OH⁸⁺ at a bond length of 0.4: a two-sided bound from Temple's inequality, and the terms that raise the lower bound

An electron moves around two fixed nuclei on the z axis: A, of charge 8, at z = −0.2, and B, of charge 1, at z = 0.2. Its distances are a from A and b from B. E is the ground-state energy. In atomic units, without the constant Coulomb energy between A and B,
  H = −∇²/2 + V, with V = −8/a − 1/b.
The task is to bound E from both sides, without a basis set. Proved bounds are rounded outwards at each step, starting from unrounded values. The window and the final percentages come from the printed energies, and a number after “at most” is rounded up.

The configurations are |a − b| ≤ 0.4 ≤ a + b. Let c = (a² + b² − 0.16)/(2ab), the cosine of the angle between the directions to A and B. The lowest state is unique and has no nodes, so it is a function of a and b. With Δ = ∇²,
  |∇a|² = 1, |∇b|² = 1, ∇a·∇b = c, Δa = 2/a, Δb = 2/b.

Let E₁ be the next level among states of this form, or the start of their continuum if there is none. On these states (H − E)(H − E₁) ≥ 0, as no level lies between. For a trial state with mean ⟨H⟩ < E₁ and variance σ² = ⟨H²⟩ − ⟨H⟩², that gives
  ⟨H⟩ − σ²/(E₁ − ⟨H⟩) ≤ E ≤ ⟨H⟩ (Temple's inequality).
E₁ may be replaced by a proved lower bound that is still above ⟨H⟩, but not by a variational estimate, which is too high. So first bound E₁ from below.

Give the nuclei shares κ₁ and κ₂ of the kinetic energy, with κ₁ + κ₂ = 1. The two parts are hydrogen-like, with levels −32/(κ₁n²) and −1/(2κ₂n²) for n ≥ 1. At the best split, these add up to −(8/n₁ + 1/n₂)²/2. By Weyl's inequality, n₁ = n₂ = 1 bounds the lowest level, and n₁ = 2, n₂ = 1 the second. This proves E₁ ≥ −12.5.

That argument ignores how much the two nuclei's lowest orbitals overlap. The Birman–Schwinger principle uses it. Let T = (k² − ∇²)/2. The eigenvalues of T⁻¹(1/a) are 1/(kn) for n ≥ 1, and the largest belongs to the Sturmian exp(−ka). So in the inner product ⟨f|T|g⟩,
  kT⁻¹(8/a + 1/b) ≤ 9/2 + (8Π₁ + Π₂)/2,
where Π₁ and Π₂ project on the two nuclei's Sturmians. Their overlap is O = (1 + w) exp(−w), with w = 0.4k, so the second largest eigenvalue of 8Π₁ + Π₂ is Λ = 4.5 − √(12.25 + 8O²). At most one level lies below −k²/2 if 9/2 + Λ/2 ≤ k. Iterate, working from unrounded values and rounding k up:
  k | O | Λ | 9/2 + Λ/2
  5 | 0.4060 | 0.8164 | 4.9082
  4.91 | 0.4158 | 0.8077 | 4.9038
The condition holds at k = 4.91, which proves E₁ ≥ −12.1.

The better of these is E₁ ≥ −12.1. Now take ψ = P exp(−S). For any function g,
  H(g exp(−S)) = (Wg + ∇S·∇g − Δg/2) exp(−S), with W = V + ΔS/2 − |∇S|²/2.
The variance is the mean square of Hψ/ψ − ⟨H⟩, the deviation of the local energy. Each round shows how much of it lies in a few regions, but chooses its term by scanning a fixed list of 12 terms for P and 3 for S, with S limited to three terms in all. A constant in a denominator is tried at two values, and the better is used. Terms are ranked by the lower bound that they give. The best term, one of the next four, the one with the lowest ⟨H⟩ and a few drawn at random are shortlisted and optimized more thoroughly, and the best of them is kept. A large variational calculation, which is no part of the proof, is done first to set the regions and the constants, to measure gains and to judge when to stop.
The tables below are only computed. Those of the shortlists use unrounded values, and leave out near-ties with the best. For each state that is kept, P is optimized again after S is rounded, and ⟨H⟩ and σ² are enclosed by quadrature with rigorous error bounds.

Start with S = 8a + 0.1b and P = 1. The local energy is
  W = −0.9/b − 32.005 − 0.8c,
so its mean and variance follow from those of its terms, which are shown rounded:
  term | mean | covariances with the terms so far
  1/b | 2.50055 | 0.9675
  c | 0.30007 | −0.3303, 0.2837
Then ⟨H⟩ ≈ −34.49555 and σ² ≤ 0.490. Temple's correction is at most 0.490/22.3 ≤ 0.0220, which proves −34.5176 ≤ E ≤ −34.4955.

Round 1. Of four regions, which may overlap, those with the most variance are:
  region | probability | share of σ² | mean deviation there
  b < 0.2 | 2% | 78% | −3.4
  a > 0.4 | 4% | 27% | −0.1
  c < −0.6 | 8% | 27% | −0.2
With S = αa + βb, some shortlisted terms for P have these values of ∇S·∇g − Δg/2:
  g = (a − b)²: −2(a − b)/a + 2(a − b)/b + 2(c − 1) + 2α(1 − c)(a − b) + 2β(a − b)(c − 1)
  g = (a − b)⁴: −4(a − b)³/a + 4(a − b)³/b + 12(a − b)²(c − 1) + 4α(1 − c)(a − b)³ + 4β(a − b)³(c − 1)
  g = b: −1/b + β + αc
  g = ab: −a/b − b/a − c + αb + βa + αac + βbc
With all the parameters optimized again for each shortlisted term:
  term | its coefficient | ⟨H⟩ | σ² | lower bound
  (a − b)² in P | 0.26 | −34.50367 | 0.118 | −34.5089
  (a − b)⁴ in P | 0.32 | −34.50025 | 0.318 | −34.5145
  b in P | no gain (meaning under about 1% of what is left to gain)
  ab in P | −0.47 | −34.49718 | 0.342 | −34.5124
Keep (a − b)² in P. Rounded, S = 7.81a + 0.3b and P = 1 + 0.27(a − b)².
Then ⟨H⟩ ≈ −34.503651 and σ² ≤ 0.119. Temple's correction is at most 0.119/22.4 ≤ 0.00532, which proves −34.50898 ≤ E ≤ −34.50365.

Round 2. Of four regions, which may overlap, those with the most variance are:
  region | probability | share of σ² | mean deviation there
  b < 0.2 | 2% | 55% | −0.2
  a > 0.4 | 5% | 36% | 0.25
  c < −0.6 | 9% | 17% | 0.14
With S = αa + βb, some shortlisted terms for P have these values of ∇S·∇g − Δg/2:
  g = 1/(0.2 + b)²: 2/(b(0.2 + b)³) − 2β/(0.2 + b)³ − 2αc/(0.2 + b)³ − 3/(0.2 + b)⁴
  g = b²: −3 + 2βb + 2αbc
  g = (a − b)³: −3(a − b)²/a + 3(a − b)²/b + 6(a − b)(c − 1) + 3α(1 − c)(a − b)² + 3β(a − b)²(c − 1)
With all the parameters optimized again for each shortlisted term:
  term | its coefficient | ⟨H⟩ | σ² | lower bound
  (a − b)²/(a + b) in P | −0.022 | −34.504071 | 0.104 | −34.50870
  1/(0.2 + b)² in P | 0.0034 | −34.502609 | 0.101 | −34.50712
  b² in P | no gain
  ab in P | −0.20 | −34.504113 | 0.0971 | −34.50845
  (a − b)³ in P | 0.33 | −34.504194 | 0.0391 | −34.50594
  (a − b)³ in S | −0.29 | −34.504196 | 0.0409 | −34.50602
Keep (a − b)³ in P, although (a − b)³ in S gives a lower ⟨H⟩. Rounded, S = 7.8a + 0.31b and P = 1 + 0.46(a − b)² + 0.33(a − b)³.
Then ⟨H⟩ ≈ −34.504168 and σ² ≤ 0.0398. Temple's correction is at most 0.0398/22.4 ≤ 0.00178, which proves −34.50595 ≤ E ≤ −34.50416.

Round 3. Of four regions, which may overlap, those with the most variance are:
  region | probability | share of σ² | mean deviation there
  b < 0.2 | 2% | 28% | 0.29
  a > 0.4 | 5% | 32% | 0.34
  c < −0.6 | 9% | 12% | 0.03
With S = αa + βb, some shortlisted terms for P have these values of ∇S·∇g − Δg/2:
  g = a: −1/a + α + βc
With all the parameters optimized again for each shortlisted term:
  term | its coefficient | ⟨H⟩ | σ² | lower bound
  ab in P | −0.17 | −34.504727 | 0.0192 | −34.50559
  b² in P | −0.11 | −34.504452 | 0.0293 | −34.50576
  (a − b)³ in S | no gain
  a in P | −0.37 | −34.504520 | 0.0266 | −34.50571
  (a − b)⁴ in S | −0.39 | −34.504194 | 0.0268 | −34.50539
  (a − b)² in S | −0.34 | −34.504196 | 0.0358 | −34.50579
Keep (a − b)⁴ in S, although ab in P gives a lower ⟨H⟩. Rounded, S = 7.82a + 0.29b − 0.4(a − b)⁴ and P = 1 + 0.44(a − b)² + 0.55(a − b)³.
Then ⟨H⟩ ≈ −34.504236 and σ² ≤ 0.0260. Temple's correction is at most 0.0260/22.4 ≤ 0.00117, which proves −34.50541 ≤ E ≤ −34.50423.

Round 4. Of four regions, which may overlap, those with the most variance are:
  region | probability | share of σ² | mean deviation there
  a < 0.06 | 7% | 10% | −0.10
  a > 0.4 | 5% | 30% | 0.35
  c < −0.6 | 9% | 4% | 0.04
With S = αa + βb + γ(a − b)⁴, some shortlisted terms for P have these values of ∇S·∇g − Δg/2:
  g = b²: −3 + 2βb + 8γb(a − b)³(c − 1) + 2αbc
  g = a: −1/a + α + 4γ(1 − c)(a − b)³ + βc
  g = a²: −3 + 2αa + 8γa(1 − c)(a − b)³ + 2βac
  g = ab: −a/b − b/a − c + αb + βa + 4γa(a − b)³(c − 1) + 4γb(1 − c)(a − b)³ + αac + βbc
  g = (a − b)⁴: −4(a − b)³/a + 4(a − b)³/b + 12(a − b)²(c − 1) + 4α(1 − c)(a − b)³ + 4β(a − b)³(c − 1) + 32γ(1 − c)(a − b)⁶
With all the parameters optimized again for each shortlisted term:
  term | its coefficient | ⟨H⟩ | σ² | lower bound
  b² in P | −0.11 | −34.5045520 | 0.0141 | −34.505182
  a in P | 0.57 | −34.5046979 | 0.00773 | −34.505043
  a(a − b)² in P | 0.064 | −34.5042121 | 0.0261 | −34.505379
  a² in P | −0.11 | −34.5046139 | 0.0113 | −34.505118
  ab in P | −0.18 | −34.5047892 | 0.00470 | −34.504999
  (a − b)/(a + b) in P | 0.011 | −34.5045323 | 0.0137 | −34.505145
  (a − b)⁴ in P | −2.1 | −34.5042041 | 0.0252 | −34.505327
Keep ab in P. Rounded, S = 7.78a + 0.25b − 0.4(a − b)⁴ and P = 1 + 0.385(a − b)² + 0.535(a − b)³ − 0.184ab.
Then ⟨H⟩ ≈ −34.5047827 and σ² ≤ 0.00486. Temple's correction is at most 0.00486/22.4 ≤ 2.17×10⁻⁴, which proves −34.505000 ≤ E ≤ −34.504782.

Round 5. Of four regions, which may overlap, those with the most variance are:
  region | probability | share of σ² | mean deviation there
  b < 0.2 | 2% | 23% | 0.10
  a > 0.4 | 5% | 58% | −0.13
  c < −0.6 | 9% | 12% | 0.034
With all the parameters optimized again for each shortlisted term:
  term | its coefficient | ⟨H⟩ | σ² | lower bound
  (a − b)²/(a + b) in P | −0.0048 | −34.5048135 | 0.00398 | −34.504991
  (a − b)⁴ in P | −1.9 | −34.5048066 | 0.00321 | −34.504950
  a in P | 0.37 | −34.5048314 | 0.00316 | −34.504973
  (a − b)/(a + b) in P | 0.0035 | −34.5048281 | 0.00349 | −34.504984
Keep (a − b)⁴ in P, although a in P gives a lower ⟨H⟩. Rounded, S = 7.782a + 0.25b − 2.4(a − b)⁴ and P = 1 + 0.372(a − b)² + 0.52(a − b)³ − 0.175ab − 1.97(a − b)⁴.
Then ⟨H⟩ ≈ −34.5048037 and σ² ≤ 0.00328. Temple's correction is at most 0.00328/22.4 ≤ 1.47×10⁻⁴, which proves −34.504951 ≤ E ≤ −34.504803.
The last table's best bound is within the search's tolerance of the large calculation's E, so stop here.

The window is 1.5×10⁻⁴ wide, at most 4.3×10⁻⁶ of the binding energy below the continuum at 0. The large variational calculation gives E ≈ −34.504883 and E₁ ≤ −10.4 (computed). So 46% of the window lies below E, and a better bound on E₁ could cut Temple's correction by at most 8%.